A particle in a polyiamond of 25 triangles

·· ·· ·· ·· ▲A ▼B ·· ··
·· ·· ▼C ▲D ▼E ▲F ▼G ··
▲H ▼I ▲J ▼K ▲L ▼M ▲N ▼O
▼P ▲Q ▼R ▲S ▼T ▲U ▼V ▲W
·· ·· ·· ▼X ·· ▼Y ·· ··

These equilateral triangles of side 1 are joined along their common edges. Bound the lowest eigenvalue λ₁ of the continuum −∇² with hard walls. Which corners limit the accuracy?

Bounds are rounded outwards (lower ones down, upper ones up), and the tabulated levels μ are rounded down. Gaps come from the printed bounds.

The area is 25√3/4, so Faber–Krahn gives λ₁ ≥ 1.678. Along the three lattice directions, chord lengths ℓ are at most (4, 4, 4) in K, L, M and T; (4, 4, 3) in D, E, F, J, N, R, S, U and V; (4, 4, 2) in Q. Each chord costs at least π²/ℓ², |∇ψ|² is 2/3 of the three squared derivatives' sum, and no triangle, listed or not, has a smaller Σ1/ℓ² than the first, so λ₁ ≥ (2π²/3)(1/16 + 1/16 + 1/16) ≥ 1.233.

Crouzeix–Raviart functions are linear on each triangle and match only at edge midpoints. Their lowest level μ obeys μu = 16u − 4s, where s sums u over the other edges of an edge's two triangles. By Collatz–Wielandt, the largest s/u for any positive u on the 28 inner edges bounds μ from below:

edge | u | s | s/u ≤
AB | 10 | 33 | 3.300
AE | 33 | 10 + 54 + 53 = 117 | 3.546
CD | 35 | 54 + 70 = 124 | 3.543
DE | 54 | 33 + 35 + 70 + 53 = 191 | 3.538
DK | 70 | 35 + 54 + 72 + 89 = 250 | 3.572
EF | 53 | 33 + 54 + 34 + 68 = 189 | 3.567
FG | 34 | 53 + 68 = 121 | 3.559
FM | 68 | 53 + 34 + 88 + 68 = 243 | 3.574
HI | 14 | 8 + 41 = 49 | 3.500
HP | 8 | 14 + 13 = 27 | 3.375
IJ | 41 | 14 + 72 + 57 = 143 | 3.488
JK | 72 | 70 + 41 + 57 + 89 = 257 | 3.570
JR | 57 | 41 + 72 + 35 + 55 = 203 | 3.562
KL | 89 | 70 + 72 + 88 + 88 = 318 | 3.574
LM | 88 | 68 + 89 + 88 + 68 = 313 | 3.557
LT | 88 | 89 + 88 + 69 + 68 = 314 | 3.569
MN | 68 | 68 + 88 + 34 + 51 = 241 | 3.545
NO | 34 | 68 + 51 = 119 | 3.500
NV | 51 | 68 + 34 + 51 + 29 = 182 | 3.569
PQ | 13 | 8 + 35 = 43 | 3.308
QR | 35 | 57 + 13 + 55 = 125 | 3.572
RS | 55 | 57 + 35 + 69 + 35 = 196 | 3.564
ST | 69 | 88 + 55 + 35 + 68 = 246 | 3.566
SX | 35 | 55 + 69 = 124 | 3.543
TU | 68 | 88 + 69 + 51 + 34 = 242 | 3.559
UV | 51 | 51 + 68 + 34 + 29 = 182 | 3.569
UY | 34 | 68 + 51 = 119 | 3.500
VW | 29 | 51 + 51 = 102 | 3.518

So μ ≥ 16 − 4×243/68 = 29/17, from FM. Liu's bound 1/λ₁ ≤ 1/μ + (0.1893h)² allows for what such functions miss on triangles of side h. With h = 1 it gives λ₁ ≥ 1.607. From above, take a continuous piecewise linear ψ with these values on the lattice with h = 1/2, where dots lie on the wall:

                     ·   ·   ·
                   ·   1   ·
         ·   ·   ·   4   ·   ·   ·
           ·   4   9   9   4   ·
     ·   ·   ·  13  16  12   ·   ·   ·
   ·   4   8  14  20  19  12   4   ·
 ·   3   7  13  18  20  16   9   ·
   ·   3   7  11  13  12   9   4   ·
     ·   ·   ·   5   ·   4   ·   ·   ·
               ·   ·   ·   ·
                 ·       ·

With Σψ² = 3895 and Σψψ′ = 9787 over neighbouring pairs, λ₁ ≤ 32(11685 − 9787)/(11685 + 9787) ≤ 2.829. On finer meshes, the same two methods give:

h | edges | μ | lower | upper | gap/upper | time
1/2 | 131 | 2.1622 | 2.121 | 2.821 | 25% | 8 ms
1/4 | 562 | 2.3248 | 2.312 | 2.574 | 10% | 20 ms
1/8 | 2324 | 2.3912 | 2.388 | 2.491 | 4.1% | 40 ms
1/16 | 9448 | 2.418 | 2.417 | 2.460 | 1.7% | 0.4 s (also bounding λ₂ to λ₅)

The finest mesh also proves λ₂ ≥ ρ = 5.08. For a normalized trial state u of energy Λ < ρ and a field σ with div σ = −Λu, let η² = ∫|σ − ∇u|². Lehmann–Goerisch gives 1/λ₁ ≤ 1/Λ + ρη²/(Λ²(ρ − Λ)).

degree | triangles | η² | lower | upper Λ | gap/upper | time
2 | 100 | 0.079 | 2.34 | 2.493 | 6.1% | 10 ms
4 | 100 | 0.020 | 2.412 | 2.451 | 1.6% | 20 ms
2 | 260, graded | 0.0106 | 2.427 | 2.448 | 0.86% | 20 ms
4 | 420, graded | 9.5×10⁻⁵ | 2.43826 | 2.43845 | 0.0078% | 60 ms

At a corner of angle θ, ψ grows as r to the power 180°/θ. With degree 4 and no grading, the small triangles that touch singular corners hold these shares of η²:

corner shared by | angle | exponent | share
CDIJK | 300° | 3/5 | 32.2%
STUXY | 300° | 3/5 | 26.9%
FGMNO | 300° | 3/5 | 24.5%
ABEFG | 300° | 3/5 | 8.1%
QRSX | 240° | 3/4 | 2.7%
ACDE | 240° | 3/4 | 1.9%
UVWY | 240° | 3/4 | 1.7%
NOVW | 240° | 3/4 | 1.7%
the other four together | – | – | <0.1%

The rest of the mesh holds 0.3%.